Casimir bounds for spins 5/2 on a polyhedron of 7 triangles, 6 quadrilaterals and 3 pentagons

All 16 sites have spin s = 5/2. H = Σ J Sᵢ·Sⱼ over 30 bonds:
J = 1 on 3–4, 3–11, 4–12, 6–7, 6–12, 7–13, 9–10, 9–13, 10–11, 11–12, 11–13, 12–13, 14–15, 14–16, 15–16
J = −1 on 1–2, 1–5, 1–8, 2–3, 2–10, 4–5, 5–6, 7–8, 8–9, 11–15, 11–16, 12–14, 12–15, 13–14, 13–16
Bound E₀, the lowest of its 2.8×10¹² energies, by splitting H into solvable pieces.

Bounds, including those in the coupled state's steps, are rounded outwards (lower ones down, upper ones up). Gaps, the slack and its shares come from the printed numbers.

If H is a sum of pieces, E₀ is at least the sum of their lowest eigenvalues. S(A) sums the spins on the sites A, so S(A)² = Σ s(s+1) + 2Σ Sᵢ·Sⱼ. Two such spins of sizes a and b, coupled to c (written a ⊗ b → c), have S(A)·S(B) = [c(c+1) − a(a+1) − b(b+1)]/2. Images are under the 6 symmetries generated by (2 5)(3 4)(6 10)(7 9)(11 12)(14 16) and (2 5 8)(3 6 9)(4 7 10)(11 12 13)(14 16 15).

Minimizing each bond, E₀ ≥ −15×(5/2)×(5/2) − 15×(5/2)×(5/2 + 1) = −225. That would need S₁₁·S(3,10,12,13) = −4×8.75 = −35, below its minimum −27.5.

A star is a site with some of its neighbours. A linear program shares the couplings among stars:
  0.5 S₁₁·S(3,10,12,13) ≥ −0.5×(5/2)×(10 + 1) = −13.75; likewise S₁₂·S(4,6,11,13) and S₁₃·S(7,9,11,12)
  0.5 S₃·S(4,11) ≥ −0.5×(5/2)×(5 + 1) = −7.5; likewise S₄·S(3,12), S₆·S(7,12), S₇·S(6,13), S₉·S(10,13) and S₁₀·S(9,11)
  0.5 S₁₄·S(15,16) ≥ −0.5×(5/2)×(5 + 1) = −7.5; likewise S₁₅·S(14,16) and S₁₆·S(14,15)
  −S₁·S₂ ≥ −(5/2)×(5/2) = −6.25; likewise S₁·S₅ and S₁·S₈
  −S₂·S₃ ≥ −(5/2)×(5/2) = −6.25; likewise S₂·S₁₀, S₄·S₅, S₅·S₆, S₇·S₈ and S₈·S₉
  −S₁₁·S₁₅ ≥ −(5/2)×(5/2) = −6.25; likewise S₁₁·S₁₆, S₁₂·S₁₄, S₁₂·S₁₅, S₁₃·S₁₄ and S₁₃·S₁₆
Pairs in several pieces get their full J: 2×0.5 = 1 on 3–4, 3–11, 11–12, 14–15 (and pairs equivalent by symmetry). So E₀ ≥ −3×13.75 − 6×7.5 − 3×7.5 − 3×6.25 − 6×6.25 − 6×6.25 = −202.5. No weights do better: ⟨Sᵢ·Sⱼ⟩ = 6.25 on 1–2, 2–3, 11–15; −7.5 on 3–4, 3–11, 14–15; −6.25 on 11–12 (and images) obeys all such inequalities at this energy. But it makes S(14,15,16)² = 26.25 + 2×(−3×7.5) = −18.75, below its minimum 0.75.

Adding triangles:
  0.5 S₃·S(4,11) ≥ −0.5×(5/2)×(5 + 1) = −7.5; likewise S₄·S(3,12), S₆·S(7,12), S₇·S(6,13), S₉·S(10,13) and S₁₀·S(9,11)
  0.5 S₁₁·S(3,10) ≥ −0.5×(5/2)×(5 + 1) = −7.5; likewise S₁₂·S(4,6) and S₁₃·S(7,9)
  0.5 S(11,12,13)² ≥ 0.5×(1/2)×(3/2) = 0.375
  0.5 S(14,15,16)² ≥ 0.5×(1/2)×(3/2) = 0.375
  −S₁·S₂ ≥ −(5/2)×(5/2) = −6.25; likewise S₁·S₅ and S₁·S₈
  −S₂·S₃ ≥ −(5/2)×(5/2) = −6.25; likewise S₂·S₁₀, S₄·S₅, S₅·S₆, S₇·S₈ and S₈·S₉
  −S₁₁·S₁₅ ≥ −(5/2)×(5/2) = −6.25; likewise S₁₁·S₁₆, S₁₂·S₁₄, S₁₂·S₁₅, S₁₃·S₁₄ and S₁₃·S₁₆
Pairs in several pieces get their full J: 2×0.5 = 1 on 3–4, 3–11 (and pairs equivalent by symmetry). Subtract the squares' s(s+1) terms, 3×8.75 = 26.25. So E₀ ≥ −6×7.5 − 3×7.5 + 0.375 + 0.375 − 3×6.25 − 6×6.25 − 6×6.25 − 26.25 = −186.75. Bicliques such as S(11,14)·S(12,13,15,16) gain nothing.

S(A)², S(B)² and S(A)·S(B) commute, so mixed pieces are solvable too, bonded or not:
  −(1/10) S(1,2)·S(3,4,9,10) + (3/100) S(1,2)² + (1/20) S(3,4,9,10)² is least at 5 ⊗ 5 → 10: −(1/10)×25 + (3/100)×30 + (1/20)×30 = −1/10 [3 images]
  −(1/10) S(1,3)·S(2,9,10) + (7/200) S(1,3)² + (1/20) S(2,9,10)² is least at 5 ⊗ 9/2 → 19/2: −(1/10)×(45/2) + (7/200)×30 + (1/20)×(99/4) = 3/80 [6 images]
  −(43/50) S₂·S(1,3,10) + (33/200) S(1,3,10)² is least at 5/2 ⊗ 13/2 → 9: −(43/50)×(65/4) + (33/200)×(195/4) = −949/160 [3 images]
  (3/10) S₃·S(4,11) ≥ −(3/10)×(5/2)×(5 + 1) = −9/2; likewise S₄·S(3,12), S₆·S(7,12), S₇·S(6,13), S₉·S(10,13) and S₁₀·S(9,11)
  (7/10) S₁₁·S(3,10) − (23/200) S(3,10)² is least at 5/2 ⊗ 5 → 5/2: (7/10)×(−15) − (23/200)×30 = −279/20 [3 images]
  −S₁₁·S(15,16) + (83/200) S(15,16)² is least at 5/2 ⊗ 3 → 11/2: −(15/2) + (83/200)×12 = −63/25 [3 images]
  (1/2) S(11,12,13)² ≥ (1/2)×(1/2)×(3/2) = 3/8
  (17/200) S(14,15,16)² ≥ (17/200)×(1/2)×(3/2) = 51/800
  −(1/25) S₂·S₃ ≥ −(1/25)×(5/2)×(5/2) = −1/4; likewise S₂·S₁₀, S₄·S₅, S₅·S₆, S₇·S₈ and S₈·S₉
  −(1/10) S₃·S₇ ≥ −(1/10)×(5/2)×(5/2) = −5/8; likewise S₄·S₉ and S₆·S₁₀
Pairs in several pieces get their full J: 3/50 − 2×1/10 − 43/50 = −1 on 1–2; 33/100 + 7/100 − 4×1/10 = 0 on 1–3; 1/10 − 1/25 − 2×1/10 − 43/50 = −1 on 2–3; 1/10 − 1/10 = 0 on 2–4, 3–6, 3–7; 2×3/10 + 4×1/10 = 1 on 3–4; 33/100 + 1/10 − 2×1/10 − 23/100 = 0 on 3–10; 7/10 + 3/10 = 1 on 3–11; 83/100 + 17/100 = 1 on 14–15 (and pairs equivalent by symmetry). Subtract the squares' s(s+1) terms, (357/50)×(35/4) = 2499/40. So E₀ ≥ −3×1/10 + 6×3/80 − 3×949/160 − 6×9/2 − 3×279/20 − 3×63/25 + 3/8 + 51/800 − 6×1/4 − 3×5/8 − 2499/40 = −15969/100.

Any state's mean energy bounds E₀ from above. A collinear state with 2, 3, 10, 12, 13, 14 down frustrates 1–2, 6–7, 12–13, 12–15, 13–16, 15–16 and gives −24×6.25 + 6×6.25 = −112.5. In a coupled state Sᵢ acts as gᵢS(A) (projection theorem), with g = 1 at first. Joining A to B adds the energy K times the product S(A)·S(B), where K = Σ J gᵢgⱼ over the bonds between them:
  Align S(2,3,10,14) to 10: g = 1/4, inner bonds −2×1×6.25 = −12.5.
  Align S(4,5,6) to 15/2: g = 1/3, inner bonds −2×1×6.25 = −12.5.
  Align S(7,8,9,11) to 10: g = 1/4, inner bonds −2×1×6.25 = −12.5.
  S(4,5,6) with S₁₂, 15/2 ⊗ 5/2 → 5: product (30 − 63.75 − 8.75)/2 = −21.25, K = 2×1×(1/3) = 2/3, energy −85/6; g scales by (63.75 − 21.25)/30 = 17/12 and −5/12.
  S₁₅ with S₁₆, 5/2 ⊗ 5/2 → 2: product (6 − 8.75 − 8.75)/2 = −5.75, K = 1, energy −5.75; g scales by 1/2 and 1/2.
  S(7,8,9,11) with S₁₃, 10 ⊗ 5/2 → 15/2: product (63.75 − 110 − 8.75)/2 = −27.5, K = 3×1×(1/4) = 0.75, energy −20.625; g scales by (110 − 27.5)/63.75 = 22/17 and −5/17.
  S(7,8,9,11,13) with S(15,16), 15/2 ⊗ 2 → 19/2: product (99.75 − 63.75 − 6)/2 = 15, K = −2×1×(11/34)×(1/2) − 1×(−5/17)×(1/2) = −3/17, energy −45/17; g scales by (63.75 + 15)/99.75 = 15/19 and 4/19.
  S(4,5,6,12) with S(7,8,9,11,13,15,16), 5 ⊗ 19/2 → 29/2: product (224.75 − 30 − 99.75)/2 = 47.5, K = 1×(165/646)×(17/36) + 1×(−5/12)×(165/646) + 1×(−5/12)×(−75/323) − 1×(−5/12)×(2/19) = 50/323, energy 125/17; g scales by (30 + 47.5)/224.75 = 10/29 and 19/29.
  S(2,3,10,14) with S(4…9,11,12,13,15,16), 10 ⊗ 29/2 → 9/2: product (24.75 − 110 − 224.75)/2 = −155, K = 1×(85/522)×(1/4) + 3×1×(165/986)×(1/4) − 1×(−25/174)×(1/4) − 1×(−75/493)×(1/4) + 2×1×(2/29)×(1/4) > 0.2746506, energy < −42.5708; g scales by (110 − 155)/24.75 = −20/11 and 31/11.
  S₁ with S(2…16), 5/2 ⊗ 9/2 → 7: product (56 − 8.75 − 24.75)/2 = 11.25, K = −1×(−5/11) − 1×(2635/5742) − 1×(465/986) < −0.475956, energy < −5.3545.
So E₀ ≤ −3×12.5 − 85/6 − 5.75 − 20.625 − 45/17 + 125/17 − 42.5708 − 5.3545 < −121.26, with S = 7.

method | certified E₀ | relative gap to −139.01
30 bonds | ≥ −225.00 | 62%
+ 244 stars | ≥ −202.50 | 46%
+ 8 triangles | ≥ −186.75 | 34%
+ 36 bicliques | ≥ −186.75 | 34%
35 pieces as above | ≥ −159.69 | 15%
best mixed pieces found on pairs, ≤ 6 connected sites, stars or bicliques (0.8 s) | ≥ −153.87 | 11%
SDP, ⟨O†O⟩ ≥ 0 for O linear in the spins (26 moments, <0.1 s) | ≥ −185.23 | 33%
SDP, O quadratic (1302 moments, 4 s) | ≥ −142.39 | 2.4%
collinear | ≤ −112.50 | 19%
coupled | ≤ −121.26 | 13%
matrix-product state (80 multiplets kept, S = 8, 16 s) | ≤ −139.01 | 0

Uncertified ⟨Sᵢ·Sⱼ⟩, averaged over images, in the matrix-product state (coupled state in brackets): 3.46 (1.78) on 1–2, 5.35 (6.25) on 2–3, −6.01 (−2.36) on 3–4, −6.50 (−6.81) on 3–11, −3.34 (−2.44) on 11–12, 3.00 (2.00) on 11–15, −3.81 (−3.70) on 14–15. The last split's slack, −139.01 + 159.69 = 20.68, divides among its pieces by how far their means in that state (from unrounded correlations) exceed their minima:
piece | mean | minimum | share with images
0.7 S₁₁·S(3,10) − 0.115 S(3,10)² | −12.3 | −13.95 | 24%
0.3 S₃·S(4,11) | −3.75 | −4.5 | 22%
0.5 S(11,12,13)² | 3.1 | 0.375 | 13%
−S₁₁·S(15,16) + 0.415 S(15,16)² | −1.91 | −2.52 | 9%
−0.1 S₃·S₇ | −0.02 | −0.625 | 9%
−0.1 S(1,2)·S(3,4,9,10) + 0.03 S(1,2)² + 0.05 S(3,4,9,10)² | 0.46 | −0.1 | 8%
−0.1 S(1,3)·S(2,9,10) + 0.035 S(1,3)² + 0.05 S(2,9,10)² | 0.30 | 0.0375 | 8%
−0.86 S₂·S(1,3,10) + 0.165 S(1,3,10)² | −5.53 | −949/160 | 6%
−0.04 S₂·S₃ | −0.21 | −0.25 | 1%
0.085 S(14,15,16)² | 0.29 | 51/800 | 1%
Rounding makes the shares total 101%.